LiBe⁶⁺ at a bond length of 0.8, lowest π state: a lower bound from the local energy, built term by term

An electron moves around two fixed nuclei on the z axis: A, of charge 4, at z = −0.4, and B, of charge 3, at z = 0.4. Its distances are a from A and b from B. E is the lowest level with angular momentum 1 about the z axis. In atomic units, without the constant Coulomb energy between A and B,
  H = −∇²/2 + V, with V = −4/a − 3/b.
A large variational calculation gives E ≈ −4.85914 (computed), and the continuum for this symmetry starts at 0. The task is to prove a lower bound without a basis set.

Use the prolate spheroidal coordinates λ = 5(a + b)/4 and μ = 5(a − b)/4, and let p = λ² − μ², so that λ ≥ 1, −1 ≤ μ ≤ 1 and V = 5μ/(2p) − 35λ/(2p). The lowest state is unique and has no nodes beyond those that its symmetry forces, so it is χ times a function of λ and μ, where χ = x + iy. As ∇²χ = 0, ∇²(χf) = χΔf, where Δf = ∇²f + 2∇χ·∇f/χ. Then
  |∇λ|² = 25(λ² − 1)/(4p), |∇μ|² = 25(1 − μ²)/(4p), ∇λ·∇μ = 0, Δλ = 25λ/p, Δμ = −25μ/p.

The local energy of φ = χ exp(−S) is
  W = Hφ/φ = V + ΔS/2 − |∇S|²/2.
For any state ψ of this form, integration by parts gives ⟨ψ|H − W|ψ⟩ = ∫|∇ψ − ψ∇φ/φ|²/2 ≥ 0, so E ≥ inf W (Barta's inequality). Here S must be finite inside the region. It may have cusps, but no kink across a surface, which would add a delta function to W. W is concave in the coefficients of S, so optimizing them is a convex problem with one constraint for each configuration, and only a few constraints are active. Adding a multiple of f to S changes W at the rate Δf/2 − ∇S·∇f. It can raise the best bound by at most its coefficient times the sum of these rates, weighted by the active constraints' Lagrange multipliers. Limits are for ε → 0⁺. Where W diverges, the constraint is that its leading coefficient is not negative, and the rates are those of that coefficient. The rates use the printed coefficients. Multipliers and optimized values are only computed. The multipliers add up to 1, apart from those where W diverges, and negligible ones are left out. “Proved” means that W ≥ the bound, with its denominators cleared, was verified rigorously for all configurations by Bernstein subdivision. Proved bounds are rounded down, and the gaps and their percentages come from the bounds and E as printed.

Start with S = αλ + βμ, for which
  W = −25α²(λ² − 1)/(8p) − 25β²(1 − μ²)/(8p) + 5(5α − 7)λ/(2p) + 5(1 − 5β)μ/(2p).
With β = 0.2 and α = 1.4, E ≥ −6.13 is proved, which leaves a gap of 1.3 to the computed E.
At the optimum, the active constraints are:
  (1) λ = 3, μ = 1 (on the axis, 0.80 from B): W = −25α²/8 + 75α/16 − 25β/16 − 25/4, multiplier 1
  (2) λ = 1, μ = ε − 1 (at A): εW → 25α/4 + 25β/4 − 10, multiplier 0.45
  (3) λ = 1 + ε, μ = 1 (at B): εW → 6.25α − 6.25β − 7.5, multiplier 0.2
Constraint (1) lies on μ = 1, where
  W = −25α²/8 + 5(1 − 5β)/(2(λ² − 1)) + 5(5α − 7)λ/(2(λ² − 1)).

Each new term comes from a scan of simple ones, with constants sized from the variational wave function. Every candidate in turn is added, with all the coefficients roughly optimized, and one is picked by how much of the gap it closes, with a penalty for a long Δf. The other candidates shown are sampled afterwards, favouring those that gain, but leaving out any that beat it or nearly tie. Pairs of the candidates shown are tried too, though some may be skipped. A pair is kept only if it looks clearly better than those tried that include the term picked and have no tiny coefficient. The search also tries dropping a term that it added earlier, or changing any constant in it. These tries are reported only when they are adopted.

Round 1. About 20 candidates are tried for a term γf, including these:
  f = μ², Δf = 25(1 − 5μ²)/(2p).
  f = ln(3 − μ²), Δf = (50(5μ² − 1)/(3 − μ²) + 100(μ⁴ − μ²)/(3 − μ²)²)/(4p).
  f = λ/(10 + λ), Δf = (100λ/(10 + λ) + 50(1 − 3λ²)/(10 + λ)² + 50(λ³ − λ)/(10 + λ)³)/(4p).
  f = ln(2 + λ²), Δf = (50(5λ² − 1)/(2 + λ²) + 100(λ² − λ⁴)/(2 + λ²)²)/(4p).
With all the coefficients optimized again:
  f | rates at (1), (2), (3) | weighted sum | best γ | bound
  μ² | −3.1, −13, −13 | −12 | −0.16 | −4.95
  ln(3 − μ²) | 1.6, 6.3, 6.3 | 5.7 | 0.48 | −4.97
  λ/(10 + λ) | −0.27, 0.52, 0.52 | 0.068 | no gain (meaning under about 1% of what is left to gain)
  ln(2 + λ²) | −2.6, 4.2, 4.2 | 0.13 | no gain
Keep μ², so that S = αλ + βμ + γμ².
With γ = −0.16, β = 0.22 and α = 1.17, E ≥ −4.952 is proved, which leaves a gap of 0.093.
At the optimum, the active constraints are:
  (1) λ = 2.17, μ = −0.32 (0.74 from A): multiplier 0.88
  (2) λ = 2.2, μ = 1 (on the axis, 0.48 from B): W = −25α²/8 + 1375α/192 − 625β/192 − 625γ/96 − 75/8, multiplier 0.12

Round 2. About 20 candidates are tried for a term δf, including these:
  f = μ²/λ, Δf = 25(1/λ − μ²/λ³ − 6μ²/λ)/(2p).
  f = μ⁶, Δf = 75(5μ⁴ − 9μ⁶)/(2p).
  f = μ²/(0.2 + μ²), Δf = (50(1 − 5μ²)/(0.2 + μ²) + 50(9μ⁴ − 5μ²)/(0.2 + μ²)² + 200(μ⁴ − μ⁶)/(0.2 + μ²)³)/(4p).
  f = λ/(3 + λ), Δf = (100λ/(3 + λ) + 50(1 − 3λ²)/(3 + λ)² + 50(λ³ − λ)/(3 + λ)³)/(4p).
With all the coefficients optimized again:
  f | rates at (1), (2) | weighted sum | best δ | bound
  μ²/λ | 0.47, −2.3 | 0.14 | 0.034 | −4.948
  μ⁶ | 0.18, −20 | −2.2 | −0.0015 | −4.949
  μ²/(0.2 + μ²) | −1.6, −0.90 | −1.5 | −0.0014 | −4.949
  λ/(3 + λ) | −0.11, −0.15 | −0.11 | −0.65 | −4.879
Keep λ/(3 + λ), so that S = αλ + βμ + γμ² + δλ/(3 + λ).
With δ = −0.65, γ = −0.16, β = 0.224 and α = 1.2375, E ≥ −4.8791 is proved, which leaves a gap of 0.020.
At the optimum, the active constraints are:
  (1) λ = 1.9, μ = −0.32 (0.63 from A): multiplier 0.71
  (2) λ = 6, μ = 1 (on the axis, 2.0 from B): multiplier 0.17
  (3) λ = 1.9, μ = 1 (on the axis, 0.36 from B): multiplier 0.08
  (4) λ = 6.1, μ = −0.3 (2.3 from A): multiplier 0.04

Round 3. About 17 candidates are tried for a term ηf, including these:
  f = μ³, Δf = 75(μ − 3μ³)/(2p).
  f = λμ, Δf = 0.
  f = μ²/(0.2 + μ²).
  f = μ⁶.
With all the coefficients optimized again:
  f | rates at (1), (2), (3), (4) | weighted sum | best η | bound
  μ³ | −1.3, −1.1, −14, −0.12 | −2.2 | −0.0092 | −4.8674
  λμ | 0.73, −7.6, −7.2, 1.9 | −1.3 | no gain
  μ²/(0.2 + μ²) | −2.1, −0.099, −1.3, −0.16 | −1.6 | −0.0012 | −4.8768
  μ⁶ | 0.24, −2.1, −29, 0.018 | −2.5 | −0.0018 | −4.8774
Keep μ³, so that S = αλ + βμ + γμ² + δλ/(3 + λ) + ημ³.
With η = −0.009, δ = −0.65, γ = −0.156, β = 0.2216 and α = 1.2356, E ≥ −4.8675 is proved, which leaves a gap of 0.0084.
At the optimum, the active constraints are:
  (1) λ = 1.9, μ = −0.53 (0.55 from A): multiplier 0.42
  (2) λ = 1.9, μ = 0.41 (0.60 from B): multiplier 0.37
  (3) λ = 6, μ = −0.5 (2.2 from A): multiplier 0.14
  (4) λ = 6.2, μ = 0.4 (2.3 from B): multiplier 0.07

Round 4. About 16 candidates are tried for a term ζf, including these:
  f = μ²/λ.
  f = μ²/(1 + λ), Δf = −25(6μ² − 1)/(2(1 + λ)(λ² − μ²)).
  f = μ²/(0.5 + μ²), Δf = 25(1 − 11μ² − 2μ⁴)/((1 + 2μ²)³(λ² − μ²)).
  f = ln(2 + λ²).
  f = μ/λ, Δf = −25(μ/λ³ + 3μ/λ)/(2p).
With all the coefficients optimized again:
  f | rates at (1), (2), (3), (4) | weighted sum | best ζ | bound
  μ²/λ | −0.028, 0.14, 0.045, 0.030 | 0.048 | 0.010 | −4.8670
  μ²/(1 + λ) | −0.068, 0.066, 0.032, 0.022 | 0.0019 | no gain
  μ²/(0.5 + μ²) | −1.8, −1.5, −0.15, −0.13 | −1.3 | −0.0016 | −4.8658
  ln(2 + λ²) | 0.75, 0.73, −1.8, −1.8 | 0.21 | 0.033 | −4.8624
  μ/λ | 0.616, −0.734, −0.0670, 0.0432 | −0.019 | no gain
Keep ln(2 + λ²), so that S = αλ + βμ + γμ² + δλ/(3 + λ) + ημ³ + ζ ln(2 + λ²).
With ζ = 0.033, η = −0.009, δ = −0.783, γ = −0.156, β = 0.2216 and α = 1.2278, E ≥ −4.8626 is proved, which leaves a gap of 0.0035.
At the optimum, the active constraints are:
  (1) λ = 2.96, μ = 0.41 (1.0 from B): multiplier 0.658
  (2) λ = 1.53, μ = −0.53 (0.40 from A): multiplier 0.26
  (3) λ = 1.53, μ = 0.41 (0.45 from B): multiplier 0.08
  (4) λ = 3, μ = −0.5 (1.0 from A): multiplier 0.002

Round 5. About 13 candidates are tried for a term κf, including these:
  f = ln(3 − μ²).
  f = μ/λ.
  f = μ²/λ.
  f = μ²/(1 + λ).
  f = μ²/(0.5 + μ²).
  f = μ⁶.
With all the coefficients optimized again:
  f | rates at (1), (2), (3), (4) | weighted sum | best κ | bound
  ln(3 − μ²) | −0.051, −0.037, −0.20, −0.043 | −0.059 | −0.034 | −4.8605
  μ/λ | −0.020, 2.0, −2.0, −0.071 | 0.35 | no gain
  μ²/λ | 0.11, −0.47, 0.049, 0.13 | −0.046 | no gain
  μ²/(1 + λ) | 0.059, −0.27, 0.036, 0.066 | −0.028 | no gain
  μ²/(0.5 + μ²) | −0.60, −2.9, −2.4, −0.62 | −1.3 | −0.0016 | −4.8608
  μ⁶ | 0.21, 2.0, 0.84, 0.41 | 0.73 | 0.0015 | −4.8615
Keep ln(3 − μ²), so that S = αλ + βμ + γμ² + δλ/(3 + λ) + ημ³ + ζ ln(2 + λ²) + κ ln(3 − μ²).
With κ = −0.034, ζ = 0.033, η = −0.0077, δ = −0.784, γ = −0.1667, β = 0.22234 and α = 1.22752, E ≥ −4.86059 is proved, which leaves a gap of 0.0015.
At the optimum, the active constraints are:
  (1) λ = 2.96, μ = −0.37 (1.0 from A): multiplier 0.658
  (2) λ = 1.53, μ = 0.5 (0.41 from B): multiplier 0.18
  (3) λ = 1.53, μ = −0.37 (0.46 from A): multiplier 0.14
  (4) λ = 1.5, μ = −1 (on the axis, 0.20 from A): multiplier 0.02
  (5) λ = 3, μ = 0.5 (1.0 from B): multiplier 0.002
Constraint (4) lies on μ = −1, where
  W = 25ζ/(4(2 + λ²)) + 25ζλ²/((2 + λ²)(λ² − 1)) − 25ζλ²/(2(2 + λ²)²) + 25δλ/(2(3 + λ)(λ² − 1)) − 25δ/(4(3 + λ)²) − 25δλ²/(2(3 + λ)²(λ² − 1)) + 25δλ/(4(3 + λ)³) + 5(5β − 10γ + 15η + 5κ − 1)/(2(λ² − 1)) + 5(5α − 7)λ/(2(λ² − 1)) − 25(α + 2ζλ/(2 + λ²) + δ/(3 + λ) − δλ/(3 + λ)²)²/8.

Round 6. About 11 candidates are tried for a term νf, including these:
  f = μ/λ.
  f = μ²/(1 + λ).
  f = μ²/(0.5 + μ²).
  f = μ²/λ.
  f = μ⁶.
  f = ln(1.3 − μ²), Δf = (50(5μ² − 1)/(1.3 − μ²) + 100(μ⁴ − μ²)/(1.3 − μ²)²)/(4p).
With all the coefficients optimized again:
  f | rates at (1), (2), (3), (4), (5) | weighted sum | best ν | bound
  μ/λ | −0.069, −2.5, 1.1, 8.3, −0.0068 | −0.18 | no gain
  μ²/(1 + λ) | 0.13, −0.47, 0.53, −8.9, 0.0078 | −0.10 | no gain
  μ²/(0.5 + μ²) | −0.19, −3.4, −0.75, −4.4, −0.82 | −0.93 | −0.00083 | −4.85996
  μ²/λ | 0.20, −0.79, 0.87, −15, 0.051 | −0.19 | no gain
  μ⁶ | 0.16, 1.5, 0.63, −60, 0.36 | −0.74 | −0.0017 | −4.85976
  ln(1.3 − μ²) | −0.46, −0.17, −1.8, 67, −0.041 | 0.75 | 0.0036 | −4.85987
Keep μ⁶, so that S = αλ + βμ + γμ² + δλ/(3 + λ) + ημ³ + ζ ln(2 + λ²) + κ ln(3 − μ²) + νμ⁶.
With ν = −0.0017, κ = −0.061, ζ = 0.033, η = −0.00806, δ = −0.785, γ = −0.17587, β = 0.2219 and α = 1.22746, E ≥ −4.85978 is proved, which leaves a gap of 0.00064.

In all, S = 1.22746λ + 0.2219μ − 0.17587μ² − 0.785λ/(3 + λ) − 0.00806μ³ + 0.033 ln(2 + λ²) − 0.061 ln(3 − μ²) − 0.0017μ⁶
gives E ≥ −4.85978. The gap is 0.050% of the first one, and 0.013% of the binding energy. Optimized, all the terms give −4.85976, and leaving out one that was added earlier would give:
  without μ²: −4.8755
  without λ/(3 + λ): −4.899
  without μ³: −4.8704
  without ln(2 + λ²): −4.8648
  without ln(3 − μ²): −4.8615